Boundary terms in a cluster bound for the extended Hubbard model on the two-leg ladder at n = 1

Spin-½ electrons move on an infinite one-dimensional lattice with sites A and B in each cell. Each cell's bonds, with the far end's cell offset in brackets, are of two types:
  α (legs): A–A(1), B–B(1), with t = 1
  β (rungs): A–B, with t = 2
Each site has three bonds.

  H = Σ_bonds [−t T_ij + V q_i q_j] + Σ_sites (U/2) q_i²,

with T_ij = Σ_σ (c†_iσ c_jσ + h.c.) and q_i = n_i − 1. Here V = 2 and U = 1. There is n = 1 electron per site, and e is the ground-state energy per site.

Take the cluster A0 B0 A1 B1 A2, with sites numbered 1 to 5 in that order. Sites are named by position, so B1 is site B of cell 1. Which equalities between the means of equivalent operators raise its lower bound on e most, once the weights of H's own terms are optimized?

Bounds are rounded outwards (lower ones down, upper ones up). Gaps and percentages come from the printed numbers.

Averaging a ground state over the lattice's symmetries keeps its energy and gives equivalent terms equal means. All sites are equivalent. So if a cluster operator h has the same total coefficient, for each type of term, as one cell of H, then 2e = ⟨h⟩, which is at least the lowest level λ of h over all sectors of particle number and Sᶻ. Particle–hole symmetry makes a chemical potential unnecessary. A cluster's means refer to the lowest state of h, or to a mixture if there are several. The cluster has the bonds α 13 24 35, β 12 34. Equal weights give
  h = −(2/3)(T_13 + T_24 + T_35) − (T_12 + T_34) + 0.2(q_1² + q_2² + q_3² + q_4² + q_5²) + (4/3)(q_1 q_3 + q_2 q_4 + q_3 q_5) + (q_1 q_2 + q_3 q_4),
and e ≥ −3.3289. The largest sector has 100 states. Some of the means that should agree are (uncertified)
  q_1² 0.833, q_2² 0.807, q_3² 0.831, q_4² 0.866, q_5² 0.917;
  T_13 0.397, T_24 0.637, T_35 0.788;
  q_1 q_3 −0.687, q_2 q_4 −0.722, q_3 q_5 −0.815;
  T_12 1.051, T_34 0.747.
The optimized weights round to
  h = −0.9 T_13 − 0.37 T_24 − 0.73 T_35 − 0.58 T_12 − 1.42 T_34 + 0.74 q_1² − 0.96 q_2² − 1.43 q_3² + 1.65 q_4² + q_5² + 2.42 q_1 q_3 + 0.39 q_2 q_4 + 1.19 q_3 q_5 − 0.51 q_1 q_2 + 2.51 q_3 q_4.
With 0, 1, 2, … electrons the lowest levels are about 7.00, 0.74, −6.34, −6.420, −6.411, −6.409, −6.411, −6.420, −6.34, 0.74, 7.00. The proved minimum gives e ≥ −6.4200/2 = −3.2100. A separate certificate, not shown, has less rounded coefficients, and its own minimum over all particle numbers gives −3.2056.

Upper bounds come from trial states. Uncorrelated sites, filled at random so as to minimize just the on-site terms, have energy 0. A Hartree–Fock state in a doubled cell (densities that differ by up to 1.75 on equivalent sites) gives e ≤ −3.1167. Matrix-product states of bond dimension 16 and 40 give e ≤ −3.1211 and −3.1214. A gap is the distance from a lower bound to −3.1214, relative to the energy 3.1214 gained over the uncorrelated sites.

If operators F and G are equivalent in the lattice, a multiple of F − G may be added to h, and the best one forces ⟨F⟩ = ⟨G⟩. We write P_ij = c†_i↑ c†_i↓ c_j↓ c_j↑ + h.c., X_ij = Σ_σ (c†_iσ c_jσ + h.c.)(n_i,−σ − ½), Y_ij = Σ_σ (c†_iσ c_jσ + h.c.)(n_i,−σ − n_j,−σ)² and R_kij = c†_k↑ c†_k↓ (c_i↓ c_j↑ + c_j↓ c_i↑) + h.c. For the five types of operator whose means disagree most, among simple ones on up to three orbitals, imposing just the most violated relation gives
  q_1 T_45 − q_5 T_14, with mean 0.190: e ≥ −3.1685;
  q_2 T_14 − q_3 T_45, with mean 0.188: e ≥ −3.1651;
  q_5 T_23 − q_2 T_45, with mean 0.146: e ≥ −3.1750;
  R_345 − R_423, with mean 0.124: e ≥ −3.1993;
  X_45 − X_14, with mean 0.095: e ≥ −3.1750.
Each step below makes such trials and keeps the best, reoptimizing all coefficients. An arrow is a translation, and ~ another symmetry.
step | F | G | their sites | ⟨F⟩, ⟨G⟩ before | both after | lower bound | its rise as a share of the starting gap
1 | q_2 T_14 | q_3 T_45 | B0 A0 B1 ~ A1 B1 A2 | 0.092, −0.096 | 0.055 | −3.1651 | 48%
2 | q_1 T_23 | q_3 T_14 | A0 B0 A1 ~ A1 A0 B1 | 0.082, 0.047 | 0.049 | −3.1607 | 5.2%
3 | R_214 | R_423 | B0 A0 B1 ~ B1 B0 A1 | 0.153, 0.060 | 0.093 | −3.1585 | 2.6%
4 | q_1 T_45 | q_5 T_14 | A0 B1 A2 ~ A2 A0 B1 | −0.121, −0.143 | −0.129 | −3.1558 | 3.2%
5 | q_4² T_12 | q_1² T_34 | B1 A0 B0 ~ A0 A1 B1 | 0.723, 0.703 | 0.709 | −3.1537 | 2.5%
6 | q_5² T_34 | q_2² T_34 | A2 A1 B1 ~ B0 A1 B1 | 0.723, 0.708 | 0.711 | −3.1532 | 0.6%
7 | P_34 | P_12 | A1 B1 → A0 B0 | 0.120, 0.080 | 0.090 | −3.1522 | 1.2%
8 | Y_12 | Y_34 | A0 B0 → A1 B1 | 0.781, 0.766 | 0.776 | −3.1513 | 1.1%
9 | q_5 T_23 | q_2 T_45 | A2 B0 A1 ~ B0 B1 A2 | 0.158, 0.143 | 0.154 | −3.1508 | 0.6%
10 | q_4 q_5 | q_2 q_3 | B1 A2 → B0 A1 | 0.743, 0.731 | 0.734 | −3.1493 | 1.8%
11 | q_5² T_24 | q_2² T_35 | A2 B0 B1 ~ B0 A1 A2 | 0.352, 0.339 | 0.342 | −3.1490 | 0.4%
12 | X_51 | X_15 | A2 A0 ~ A0 A2 | 0.063, 0.054 | 0.055 | −3.1487 | 0.4%
13 | q_4 T_23 | q_2 T_14 | B1 B0 A1 ~ B0 A0 B1 | 0.040, 0.034 | 0.036 | −3.1480 | 0.8%
14 | R_514 | R_145 | A2 A0 B1 ~ A0 B1 A2 | −0.003, −0.008 | −0.007 | −3.1478 | 0.2%
15 | X_41 | X_54 | B1 A0 ~ A2 B1 | −0.059, −0.064 | −0.059 | −3.1475 | 0.4%

At step 2 the largest mismatch, 0.065 between R_314 and R_423, would have gained 0.0015, against 0.0044 for the one kept.

Optimizing the weights of H's terms imposes 10 relations and gives −3.2056. Whole families, with S_i the spin at i and S_ij = ½ c†_i σ c_j + h.c. (σ being the Pauli matrices), add to that:
family | more relations | lower bound | share of that gap closed
+ q_k T_ij | 6 | −3.1552 | 60%
+ X_ij | 6 | −3.1710 | 41%
+ q_k² S_i·S_j | 17 | −3.1766 | 34%
+ q_k² T_ij | 11 | −3.1810 | 29%
+ q_i q_j | 2 | −3.1857 | 24%
+ R_kij | 6 | −3.1929 | 15%
+ S_i·S_j | 5 | −3.1954 | 12%
+ P_ij | 5 | −3.1985 | 8.4%
+ q_i² q_j² | 5 | −3.1998 | 6.9%
+ S_k·S_ij | 6 | −3.2023 | 3.9%
+ Y_ij | 3 | −3.2044 | 1.4%
+ the families on up to two orbitals together | 26 | −3.1545 | 61%
+ the families on up to three orbitals together | 72 | −3.1444 | 73%
The first eight families' largest mismatches at the optimized weights are q_1 T_45 −0.018 against q_5 T_14 −0.208; X_45 −0.003 against X_14 −0.098; q_1² S_4·S_5 −0.001 against q_5² S_1·S_4 −0.011; q_1² T_24 0.462 against q_4² T_35 0.386; q_4 q_5 0.722 against q_2 q_3 0.675; R_345 0.200 against R_423 0.076; S_4·S_5 −0.002 against S_1·S_4 −0.015; P_34 0.144 against P_12 0.110.
The last row took 2 s from a warm start, and the 15 chosen relations reach 95% of its gain over their starting point.

The gap 0.0230 of the best bound splits among the terms of H by the difference of their uncertified means:
term | coefficient per site | mean in the bound | in the best trial state | part of the gap
q_i² | 0.5 | 0.8691 | 0.8813 | 0.006
T_ij on α bonds | −1 | 0.4112 | 0.3454 | 0.066
q_i q_j on α bonds | 2 | −0.7620 | −0.7789 | −0.034
T_ij on β bonds | −1 | 0.8225 | 0.8149 | 0.008
q_i q_j on β bonds | 1 | −0.8211 | −0.8441 | −0.023

Result: −3.1444 ≤ e ≤ −3.1214, a gap of 0.74%. The lower bound comes from adding the families on up to three orbitals together, by a separate certificate that is not shown.